An acceptor in a spherical valence band under uniaxial strain

The Luttinger parameters are γ₁ = 1 and γ₂ = γ₃ = 0.1. With spin-3/2 matrices J, in effective atomic units, H = 0.625p² − 0.1(p·J)² + 0.05J_z² − 1/r. Enclose E, the lowest level with F_z = L_z + J_z = 3/2 and even parity, in the 3D continuum.

Bounds are rounded outwards (lower ones down, upper ones up). Gaps and percentages come from the printed numbers.

The bands' inverse masses are 0.8 and 1.2. At p = 0 the states J_z = 3/2, 1/2, −1/2, −3/2 have energies 0.1125, 0.0125, 0.0125 and 0.1125, so the lowest edge is E₀ = 0.0125. The kinetic energy is ½p·Gp for a 12×12 matrix G, whose symmetric choice has eigenvalues 0.6 (×4), 1.1 (×6) and 1.5 (×2). The momenta commute, so 0.2iε_abc J_c can be added to G_ab for free, which makes them 0.8 (×10) and 2 (×2).

The kinetic energy is at least 0.4p², and the sector's lowest Coulomb level has n = 1, so E ≥ −1/(2·0.8·1²) + 0.0125 ≥ −0.6125. From above, the trial function e^(−λr) with nℓ, m, spin = 1s, 0, 3/2 has ⟨H⟩ = 0.5λ² − λ + 0.1125, and λ = 1 gives E ≤ −0.3875.

To prove E ≥ ε, show that H − ε has no negative eigenvalue. For a share t of the kinetic energy, write H − ε = [t(p² + λ²)/2 − 1/r] + W. The bracket is diagonal in the Sturmians, which are Coulomb functions with the common exponent λ and ⟨1/r⟩ = 1. Its entries are tλn − 1, with n = radial nodes + ℓ + 1, so only the first few are negative. W is a sum of squares ‖Xψ‖². Projecting each Xψ on a few Sturmians can only lower it, and leaves a finite matrix (Bazley–Fox).

Take t = 0.79, λ = 1.2 and ε = −0.5564, so that W = ½p·(G − 0.79)p + diag(0.1001, 0.0001, 0.0001, 0.1001). Drop the last term, which is positive. Let c₁ to c₁₀ be ψ's coefficients on (nℓ, m, spin) = (1s, 0, 3/2), (2s, 0, 3/2), (3s, 0, 3/2), (3d, 2, −1/2), (3d, 1, 1/2), (3d, 0, 3/2), (4s, 0, 3/2), (4d, 2, −1/2), (4d, 1, 1/2), (4d, 0, 3/2). The bracket is nonnegative on all others, and on these it gives
  −0.052c₁² + 0.896c₂² + 1.844c₃² + 1.844c₄² + 1.844c₅² + 1.844c₆² + 2.792c₇² + 2.792c₈² + 2.792c₉² + 2.792c₁₀².
Projected on n ≤ 3, the term in p·(G − t)p adds
  0.1134(c₁ + (√2/3)c₂ − (√3/3)c₃ + (40√3/63)c₄ − (40√3/63)c₅ + (20√6/63)c₆ − (1/3)c₇ + (20√2/63)c₈ − (20√2/63)c₉ + (20/63)c₁₀)²
  + 0.1260(c₂ − (√2/2)c₇ + (20/21)c₈ − (20/21)c₉ + (10√2/21)c₁₀)²
  + 0.01406(c₄ − (20/41)c₅ + (10√2/41)c₆ + (√6/6)c₈ − (10√6/123)c₉ + (10√3/123)c₁₀)²
  + 0.01071(c₅ − (10√2/61)c₆ + (√6/6)c₉ − (10√3/183)c₁₀)²
  + 0.008380(c₆ + (√6/6)c₁₀)²
  + 0.01171(c₈ − (20/41)c₉ + (10√2/41)c₁₀)²
  + 0.008927(c₉ − (10√2/61)c₁₀)²
  + 0.006984(c₁₀)².
The sum has the diagonal 0.0614, 1.05, 1.88, 2.00, 2.00, 1.92, 2.87, 2.94, 2.94, 2.87. Eliminating c₁₀ down to c₁ gives the pivots 2.87, 2.94, 2.93, 2.86, 1.92, 1.99, 1.98, 1.88, 1.02, 0.039. With no negative pivots, E ≥ −0.5564.

Now every square is projected on n ≤ N + 1 and ℓ ≤ max ℓ + 1. The upper bound is Rayleigh–Ritz's on n ≤ N, with its own λ, and both are checked in interval arithmetic.
N | max ℓ | functions | λ | t | lower | upper | gap/binding | seconds, given λ
1 | 0 | 1 | 1 | 0.79 | −0.443 | −0.387 | 0.13 | 0.1
2 | 1 | 2 | 1 | 0.79 | −0.422 | −0.387 | 0.083 | 0.1
3 | 2 | 6 | 1 | 0.79 | −0.4143 | −0.4066 | 0.018 | 0.1
5 | 4 | 18 | 1 | 0.79 | −0.4101 | −0.40753 | 0.0061 | 0.2
7 | 5 | 34 | 1 | 0.79 | −0.4089 | −0.40772 | 0.0028 | 0.2
10 | 6 | 74 | 1 | 0.79 | −0.40822 | −0.407752 | 0.0011 | 0.2
14 | 7 | 122 | 1 | 0.79 | −0.40796 | −0.407764 | 4.7e-4 | 0.3
20 | 8 | 242 | 1 | 0.79 | −0.407840 | −0.407767 | 1.7e-4 | 0.4
28 | 10 | 442 | 1 | 0.79 | −0.407797 | −0.407767 | 7.1e-5 | 0.7
36 | 12 | 698 | 1 | 0.79 | −0.407782 | −0.407767 | 3.6e-5 | 2
The binding energy obeys 0.420267 ≤ E₀ − E ≤ 0.420282, and relative gaps use its lower end. The earlier lower bounds fall short of the best upper one by 49% (heaviest mass) and 35% (the worked projection).

Keeping only the lowest angular momenta, at N = 20 and the same λ, with t searched afresh:
max ℓ | its weight in ψ at N = 36 (uncertified) | lower | upper
0 | 0.97880 | −0.4088 | −0.387
2 | 0.02119 | −0.407840 | −0.407766
4 | 6.9e-7 | −0.407840 | −0.407767
6 | 1.9e-11 | −0.407840 | −0.407767

The best Ritz function's moments (uncertified), with the first trial's in brackets, are ⟨1/r⟩ ≈ 1.04 (1.00), ⟨r⟩ ≈ 1.46 (1.50), ⟨p²⟩ ≈ 1.12 (1.00), ⟨J_z⟩ ≈ 1.47 (1.50) and ⟨J_z²⟩ ≈ 2.21 (2.25).

Other levels, bounded the same way:
sector | level | lower | upper | level − E ≥ | ≤
F_z = 1/2, even | 1 | −0.50503 | −0.50499 | −0.09727 | −0.09720
F_z = 3/2, odd | 1 | −0.12330 | −0.12329 | 0.28446 | 0.28450
F_z = 1/2, odd | 1 | −0.12468 | −0.12467 | 0.28308 | 0.28312

Varying the coefficient of J_z²:
coefficient of J_z² | E₀ | binding at least | at most
0 | 0 | 0.51871 | 0.51874
0.025 | 0.00625 | 0.46943 | 0.46947
0.05 | 0.0125 | 0.42026 | 0.42029
0.1 | 0.025 | 0.32238 | 0.32243
0.2 | 0.05 | 0.13154 | 0.13174